Consistent marginals for the spin-3/2 XXZ chain with a field along x

Each site n ∈ ℤ has a spin Sₙ of length 3/2 (ħ = 1), and

H = Σₙ [SˣₙSˣₙ₊₁ + SʸₙSʸₙ₊₁ + 3 SᶻₙSᶻₙ₊₁ − 3 Sˣₙ].

Bound the ground-state energy per site, e, by requiring a cluster's density matrix to look translation invariant.

Gaps and percentages come from the printed, rounded numbers, unless stated otherwise.

On S₁S₂S₃, sharing each term equally among its copies gives

K = (1/2) (Sˣ₁Sˣ₂ + Sʸ₁Sʸ₂ + Sˣ₂Sˣ₃ + Sʸ₂Sʸ₃) + (3/2) (Sᶻ₁Sᶻ₂ + Sᶻ₂Sᶻ₃) − Sˣ₁ − Sˣ₂ − Sˣ₃,

whose translates add up to H. The lowest of the 64 levels of K is −7.6217. So e ≥ −7.6217 (bounds are verified and rounded outwards). Averaged over translations, the true state has the same reduced density matrix (marginal) on S₁S₂ and S₂S₃, and minimizing ⟨K⟩ under that condition raises the bound to −7.4392. To see what matters, each row below requires one more operator to have the same mean on all its copies in the cluster. Each was picked for its gain and simplicity, from up to 13 tried at that step.

operator | copies' means in the previous optimal density matrix | e ≥ | part of the full gain so far | lost if only this row is dropped (from unrounded values)
Sˣₙ | 0.58, 0.06, 0.58 | −7.4863 | 74% | 53%
(Sᶻₙ)² | 2.136, 2.101, 2.136 | −7.4461 | 96% | 23%
(Sˣₙ)² | 0.808, 0.860, 0.808 | −7.4428 | 98% | 2%

The multipliers of these conditions add terms that cancel between translates. Rounded, they give the certificate

K′ = 0.5 (Sˣ₁Sˣ₂ + Sʸ₁Sʸ₂) + 0.5 (Sˣ₂Sˣ₃ + Sʸ₂Sʸ₃) + 1.5 Sᶻ₁Sᶻ₂ + 1.5 Sᶻ₂Sᶻ₃ − 0.3 Sˣ₁ − 2.4 Sˣ₂ − 0.3 Sˣ₃ + 0.9 (Sᶻ₁)² − 1.8 (Sᶻ₂)² + 0.9 (Sᶻ₃)² − 0.1 (Sˣ₁)² + 0.2 (Sˣ₂)² − 0.1 (Sˣ₃)².

The lowest of the 64 levels of K′ is −7.45251. So e ≥ −7.4526. The last row's −7.4428 uses the multipliers before rounding, and the full −7.4392 uses all the conditions, in separate certificates.

On S₁…S₄, equal shares give −7.5638, and equal marginals on S₁S₂S₃ and S₂S₃S₄ give −7.4313.

operator | copies' means in the previous optimal density matrix | e ≥ | part of the full gain so far | lost if only this row is dropped (from unrounded values)
Sˣₙ | 0.60, 0.21, 0.21, 0.60 | −7.4643 | 75% | 45%
SᶻₙSᶻₙ₊₁ | −2.073, −2.055, −2.073 | −7.4417 | 92% | 20%
SˣₙSˣₙ₊₁ + SʸₙSʸₙ₊₁ | −0.20, −0.06, −0.20 | −7.4332 | 99% | 6%

Rounded, the multipliers of these conditions give

K″ = 0.25 (Sˣ₁Sˣ₂ + Sʸ₁Sʸ₂) + 0.5 (Sˣ₂Sˣ₃ + Sʸ₂Sʸ₃) + 0.25 (Sˣ₃Sˣ₄ + Sʸ₃Sʸ₄) + 0.05 Sᶻ₁Sᶻ₂ + 2.9 Sᶻ₂Sᶻ₃ + 0.05 Sᶻ₃Sᶻ₄ − 0.1 Sˣ₁ − 1.4 Sˣ₂ − 1.4 Sˣ₃ − 0.1 Sˣ₄.

The lowest of the 256 levels of K″ is −7.4379. So e ≥ −7.4379. The last row's −7.4332 uses the multipliers before rounding, and the full −7.4313 uses all the conditions, in separate certificates.

Matrix-product states of bond dimension χ give e ≤ −7.4288 (χ = 2) and −7.4298 (χ = 4 to 32). The best product state found has −7.3125, so the correlation energy is about 0.1173. The table's three lower bounds impose no condition, equal means for the terms of H, and equal marginals. The gap from the third to −7.4298 is given relative to the correlation energy.

cluster | states | no condition | terms of H | marginals | gap | time
S₁S₂ | 16 | −7.643 | −7.643 | −7.643 | 182% | 0.4 s
S₁S₂S₃ | 64 | −7.6217 | −7.4863 | −7.4392 | 8.0% | 0.06 s
S₁…S₄ | 256 | −7.5638 | −7.4332 | −7.4313 | 1.3% | 5 s

Hence −7.4313 ≤ e ≤ −7.4298. The lower bound comes from the marginals on S₁…S₄, by a separate certificate that is not printed. On S₁…S₄, operators outside H close 56% of the gap left at −7.4332.

uncertified mean | optimum on 3 spins | on 4 | trial state
SˣₙSˣₙ₊₁ + SʸₙSʸₙ₊₁ | −0.163 | −0.145 | −0.139
SᶻₙSᶻₙ₊₁ | −2.067 | −2.076 | −2.077
Sˣₙ | 0.359 | 0.353 | 0.353
(Sᶻₙ)² | 2.126 | 2.134 | 2.135
(Sˣₙ)² | 0.843 | 0.843 | 0.844

The optimum has entropy under 0.01 bits on S₁S₂S₃ but 1.13 on S₁S₂, a drop that no translation-invariant state can have. On S₁…S₄ the drop is 1.1 bits.

With coefficient g on O = Sˣₙ, equal marginals within S₁S₂S₃ and freshly optimized trial states with χ ≤ 16 give:

g | e ≥ | e ≤ | product state | gap | ⟨O⟩ at the optimum | in the trial state
−0.75 | −6.9395 | −6.9353 | −6.7852 | 2.8% | 0.089 | 0.087
−1.5 | −7.0389 | −7.0339 | −6.8906 | 3.5% | 0.175 | 0.175
−3 | −7.4392 | −7.4298 | −7.3125 | 8.0% | 0.359 | 0.353
−4.5 | −8.1047 | −8.0958 | −8.0156 | 11% | 0.542 | 0.536
−6 | −9.054 | −9.040 | −9.000 | 35% | 0.716 | 0.725